14 free fermions in a polyomino of 13 squares

· A B C ·
· D E F G
H I J K L
M · · · ·

A to M are unit squares. Spinless fermions fill the lowest 14 levels λₙ of the continuum −∇² in their union, which has hard walls. Bound each level and the total energy. Do these levels obey Pólya's conjecture?

Bounds are rounded outwards (lower ones down, upper ones up), and the levels' ratios to Pólya's bound are rounded down. Gaps and percentages come from the printed bounds.

With area 13, the Li–Yau bound on the sum is 2π×14²/13 ≥ 94.73. Cutting the region into rectangles, and freeing each side that isn't entirely wall, lowers every level. A rectangle's levels are π² times the sum of (half-waves/length)² along x and y:

piece | size | hard on | levels/π²
ABCDEFIJK | 3×3 | bottom, top | 0 + (1/3)² = 1/9; (1/3)² + (1/3)² = 2/9; 0 + (2/3)² = 4/9; (1/3)² + (2/3)² = 5/9; (2/3)² + (1/3)² = 5/9; (2/3)² + (2/3)² = 8/9; 0 + 1 = 1; (1/3)² + 1 = 10/9; 1 + (1/3)² = 10/9; (2/3)² + 1 = 13/9; 1 + (2/3)² = 13/9; too high: 0 + (4/3)² = 16/9
GL | 1×2 | right, bottom, top | (1/2)² + (1/2)² = 1/2; (1/2)² + 1 = 5/4; too high: (1/2)² + (3/2)² = 5/2
HM | 1×2 | left, bottom, top | (1/2)² + (1/2)² = 1/2; (1/2)² + 1 = 5/4; too high: (1/2)² + (3/2)² = 5/2

Hard partitions raise every level:

piece | size | levels/π²
ABCDEFIJK | 3×3 | (1/3)² + (1/3)² = 2/9; (1/3)² + (2/3)² = 5/9; (2/3)² + (1/3)² = 5/9; (2/3)² + (2/3)² = 8/9; (1/3)² + 1 = 10/9; 1 + (1/3)² = 10/9; (2/3)² + 1 = 13/9; 1 + (2/3)² = 13/9; (1/3)² + (4/3)² = 17/9; (4/3)² + (1/3)² = 17/9; 1 + 1 = 2; too high: (2/3)² + (4/3)² = 20/9
GL, HM | 1×2 | 1 + (1/2)² = 5/4; 1 + 1 = 2; too high: 1 + (3/2)² = 13/4

Crouzeix–Raviart levels μₙ on triangles of diameter at most h give 1/λₙ ≤ 1/μₙ + (0.1893h)² (Liu). This proves λ₁₈ ≥ 22.7, which lets the Lehmann–Goerisch method turn 17 piecewise polynomial Ritz functions into lower bounds. Level by level, there are four lower bounds and two upper ones:

n | ≥ cut | ≥ enclosing 5×4 box | ≥ Liu | ≥ Lehmann | ≤ Ritz | ≤ partitioned
1 | 1.09 | 1.01 | 1.92 | 1.93307 | 1.93308 | 2.20
2 | 2.19 | 2.19 | 4.03 | 4.05643 | 4.05645 | 5.49
3 | 4.38 | 2.86 | 5.24 | 5.28252 | 5.28253 | 5.49
4 | 4.93 | 4.04 | 6.78 | 6.82546 | 6.82547 | 8.78
5 | 4.93 | 4.16 | 7.93 | 8.05537 | 8.05542 | 10.97
6 | 5.48 | 5.94 | 9.73 | 9.87924 | 9.87930 | 10.97
7 | 5.48 | 6.02 | 10.51 | 10.61648 | 10.61653 | 12.34
8 | 8.77 | 6.93 | 11.09 | 11.20908 | 11.20914 | 12.34
9 | 9.86 | 7.13 | 12.26 | 12.41875 | 12.41881 | 14.26
10 | 10.96 | 8.78 | 13.46 | 13.64950 | 13.64957 | 14.26
11 | 10.96 | 9.10 | 15.11 | 15.33396 | 15.33409 | 18.65
12 | 12.33 | 10.26 | 16.07 | 16.32868 | 16.32891 | 18.65
13 | 12.33 | 10.48 | 17.54 | 17.82920 | 17.82966 | 19.74
14 | 14.25 | 11.44 | 18.30 | 18.55867 | 18.56028 | 19.74

Below, bracketing sums the cut and partitioned columns, and the finer Liu row and the last row sum theirs. The other rows are separate runs. Rows with a polynomial degree use Lehmann–Goerisch and Ritz, on meshes that are plain or graded towards the re-entrant corners. Liu's totals are compared with the last upper bound.

method | size | total ≥ | total ≤ | gap/upper | time
bracketing | 3 and 3 pieces | 107 | 174 | 39% | –
Liu, h = 0.50 | 294 edges | 127.0 | – | 16% | 30 ms
Liu, h = 0.13 | 4920 edges | 149.9 | – | 1.4% | 0.5 s
degree 2 | 87 functions | no bound, as Ritz value 17 is 24.47 | 160.9 | – | 5 ms
degree 3 | 208 functions | 149.9 | 152.8 | 1.9% | 20 ms
degree 3, graded | 514 functions | 150.8 | 152.5 | 1.1% | 30 ms
degree 5, graded | 2346 functions | 151.9764 | 151.9793 | 0.0019% | 0.1 s

Pólya's λₙ ≥ 4πn/13 holds for all 14: in order, the levels are at least 1.99, 2.09, 1.82, 1.76, 1.66, 1.70, 1.56, 1.44, 1.42, 1.41, 1.44, 1.40, 1.41, 1.37 times as high. Summed, it would give 101.4, or 67% of the last upper bound.